Young-diagram inequalities for an SU(3) strip with four sites and four triangles per cell

For each n ∈ ℤ, the sites aₙ, bₙ, cₙ and dₙ have three states (colours), P swaps two sites, and

H = Σₙ [P(aₙ, bₙ) + 4 [P(aₙ, cₙ) + P(dₙ, aₙ₊₁) + P(aₙ, dₙ) + P(cₙ, aₙ₊₁) + P(bₙ, cₙ) + P(dₙ, bₙ₊₁) + P(cₙ, dₙ)]].

Bound the ground-state energy per cell, e, in exact rationals.

Bounds and percentage ranges are rounded outwards (lower ends down, upper ends up), but values after ≈ are rounded to the nearest. The gap and percentages come from the printed bounds.

Averaged over n, let x = ⟨P(aₙ, bₙ)⟩, y = ⟨P(aₙ, cₙ) + P(dₙ, aₙ₊₁)⟩/2, z = ⟨P(aₙ, dₙ) + P(cₙ, aₙ₊₁)⟩/2, u = ⟨P(bₙ, cₙ) + P(dₙ, bₙ₊₁)⟩/2 and v = ⟨P(cₙ, dₙ)⟩, so that e = x + 8y + 8z + 8u + 4v. A block here is two groups of sites, with one coupling inside each and one between them. The sum P(A) of all swaps in a group equals Σ(column − row) over the boxes of its Young diagram, which has at most three rows and is written by row lengths. The swaps across are P(A; B) = P(A ∪ B) − P(A) − P(B), and α⊗β → γ gives the diagrams of A, B and A ∪ B. A block's lowest level, averaged over its images under the lattice's symmetries, is a linear inequality on the means, and a linear program combines these.

Single bonds give x ≥ −1, y ≥ −1, z ≥ −1, u ≥ −1 and v ≥ −1, so e ≥ −1 − 8 − 8 − 8 − 4 = −29. Such blocks of three gain nothing in x, y, z, u and v alone.

Blocks of four sites:
- P(a₁, c₁; b₁, d₁) is least for [11]⊗[2] → [211], at −2 + 1 − 1 = −2, tied with [2]⊗[11] → [211] and [2]⊗[2] → [22], so x + z + u + v ≥ −2 (the last optimum had −4).
- P(a₁, a₂; c₁, d₁) is least for [11]⊗[2] → [211], at −2 + 1 − 1 = −2, tied with [2]⊗[11] → [211] and [2]⊗[2] → [22], so y + z ≥ −1 (was −2).
- P(d₁, c₂; a₂, b₂) is least for [11]⊗[2] → [211], at −2 + 1 − 1 = −2, tied with [2]⊗[11] → [211] and [2]⊗[2] → [22], so y + u ≥ −1 (was −2).
- P(b₁, d₁, a₂; c₁) is least for [21]⊗[1] → [211], at −2 − 0 = −2, so z + u + v ≥ −2 (was −3).
Then e = (x + z + u + v) + 4(y + z) + 4(y + u) + 3(z + u + v) ≥ −2 − 4 − 4 − 6 = −16. An optimal point is x = 0, y = 0, z = −1, u = −1, v = 0. Such blocks of five or six gain nothing in x, y, z, u and v alone.

Bring in the uncoupled p = ⟨P(dₙ, cₙ₊₁)⟩, which must cancel in the end:
- P(c₁, d₁, b₂, c₂, d₂; a₂) is least for [32]⊗[1] → [321], at 0 − 2 = −2, tied with [41]⊗[1] → [411], so x + 2y + 2z ≥ −2.
- P(a₁, b₁, d₁, a₂; c₁) is least for [22]⊗[1] → [221], at −2 − 0 = −2, tied with [31]⊗[1] → [311], so y + z + u + v ≥ −2.
- P(d₁, a₂, b₂, d₂, a₃; c₂) is least for [32]⊗[1] → [321], at 0 − 2 = −2, tied with [41]⊗[1] → [411], so y + z + u + v + p ≥ −2.
- 2P(d₁, c₂; b₂) − P(d₁, c₂) is least for [11]⊗[1] → [111], at 2(−3 + 1) − (−1) = −3, tied with [2]⊗[1] → [21], so 4u − p ≥ −3.
Then e = (x + 2y + 2z) + 2(y + z) + 3(y + z + u + v) + (y + z + u + v + p) + (4u − p) ≥ −2 − 2 − 6 − 2 − 3 = −15. An optimal point is x = 0, y = 0, z = −1, u = −3/4, v = −1/4, p = 0.

Bring in the uncoupled q = ⟨P(bₙ, dₙ) + P(cₙ, bₙ₊₁)⟩/2, r = ⟨P(cₙ, cₙ₊₁) + P(dₙ, dₙ₊₁)⟩/2 and t = ⟨P(cₙ, dₙ₊₁)⟩, which must cancel in the end:
- 4P(c₁, d₁, b₂, c₂, d₂; a₂) + P(c₁, d₁, b₂, c₂, d₂) is least for [221]⊗[1] → [222], at 4(−3 + 2) + (−2) = −6, tied with [32]⊗[1] → [321], so 4x + 8y + 8z + 2u + 2v + p + 2q + 2r + t ≥ −6.
- 2P(c₁, d₂; a₂) − P(c₁, d₂) is least for [11]⊗[1] → [111], at 2(−3 + 1) − (−1) = −3, tied with [2]⊗[1] → [21], so 4z − t ≥ −3.
- −2P(b₂, c₂; c₁) + P(b₂, c₂) is least for [11]⊗[1] → [21], at −2(0 + 1) + (−1) = −3, tied with [2]⊗[1] → [3], so u − 2q − 2r ≥ −3.
Then e = (1/4)(4x + 8y + 8z + 2u + 2v + p + 2q + 2r + t) + (3/2)(y + z) + (49/16)(y + z + u + v) + (7/16)(y + z + u + v + p) + (y + u) + (1/4)(4z − t) + (11/16)(4u − p) + (1/4)(u − 2q − 2r) ≥ −3/2 − 3/2 − 49/8 − 7/8 − 1 − 3/4 − 33/16 − 3/4 = −233/16 = −14.5625. An optimal point is x = 7/16, y = −1/4, z = −3/4, u = −3/4, v = −1/4, p = 0, q = 17/32, r = 19/32, t = 0.

All two-group blocks of up to six among seven consecutive sites (ordered a₁, b₁, c₁, d₁, a₂, …), with 16 unknowns, give e ≥ −14.4422 from 11 inequalities, a separate certificate that is not printed. The uncoupled p, q, r and t were picked with hindsight, by trying subsets of the means in this program's certificate.

From above, take products of antisymmetrized blocks. A swap is −1 inside one, and between blocks its mean is the chance of equal colours. Periods of 1, 2 and 3 cells were searched.
- Single sites, repeated every two cells: give colour 1 to a₁, a₂, colour 2 to b₁, d₁, c₂ and colour 3 to c₁, b₂, d₂. Then x = 0, y = 0, z = 0, u = 0 and v = 0, so e ≤ 0.
- Pairs, repeated every cell: antisymmetrize c₁d₁ in colours {1, 2}; give colour 3 to a₁, b₁. Then x = 1, y = 0, z = 0, u = 0 and v = −1, so e ≤ −3.
- Up to three sites, repeated every three cells: antisymmetrize a₁b₁c₁ in a singlet, d₁a₂b₂ in a singlet, c₂d₂a₃ in a singlet and b₃c₃d₃ in a singlet. Then x = (−2×1 + 1/3)/3 = −5/9, y = (−3×1 + 3×1/3)/6 = −1/3, z = (5×1/3 − 1)/6 = 1/9, u = (−3×1 + 3×1/3)/6 = −1/3 and v = (1/3 − 2×1)/3 = −5/9, so e ≤ −65/9 ≈ −7.2222.

Numerically, weighted clusters of 9 sites certify e ≥ −12.132 (0.5 s for the best cluster tried), and a matrix-product state of bond dimension 32 certifies e ≤ −10.642 (3 s). The gap between the rational bounds −14.4422 (from all two-group blocks) and −65/9 is 7.22, about 36% of the best upper bound's depth below the infinite-temperature energy of 29/3. By the numerical bounds, the rational lower bound's own error is 31 to 53% of that gap.

The matrix-product state has x = 0.05541, y = −0.32306, z = −0.31467, u = −0.40827, v = −0.58248, p = 0.57046, q = 0.51082, r = 0.30581 and t = 0.48143 (uncertified). Its excess over −233/16, which includes its own error, is the sum of each inequality's slack times its multiplier:

inequality | slack | multiplier | product
4x + 8y + 8z + 2u + 2v + p + 2q + 2r + t ≥ −6 | 1.82345 | 1/4 | 0.4559
y + z ≥ −1 | 0.36227 | 3/2 | 0.5434
y + z + u + v ≥ −2 | 0.37152 | 49/16 | 1.1378
y + z + u + v + p ≥ −2 | 0.94198 | 7/16 | 0.4121
y + u ≥ −1 | 0.26867 | 1 | 0.2687
4z − t ≥ −3 | 1.25989 | 1/4 | 0.3150
4u − p ≥ −3 | 0.79646 | 11/16 | 0.5476
u − 2q − 2r ≥ −3 | 0.95847 | 1/4 | 0.2396

These products, from the rounded means, add up to 3.9201.

With coupling J on the y, z, u and v bonds, e = x + 2Jy + 2Jz + 2Ju + Jv. Leaving out the uncoupled pairs, the inequalities above give:

J | optimal x, y, z, u, v | e ≥
0 to 2/3 | −1, −1/2, 0, −1/2, −1/2 | −1 − (5/2)J
2/3 to 8 | 0, 0, −1, −1, 0 | −4J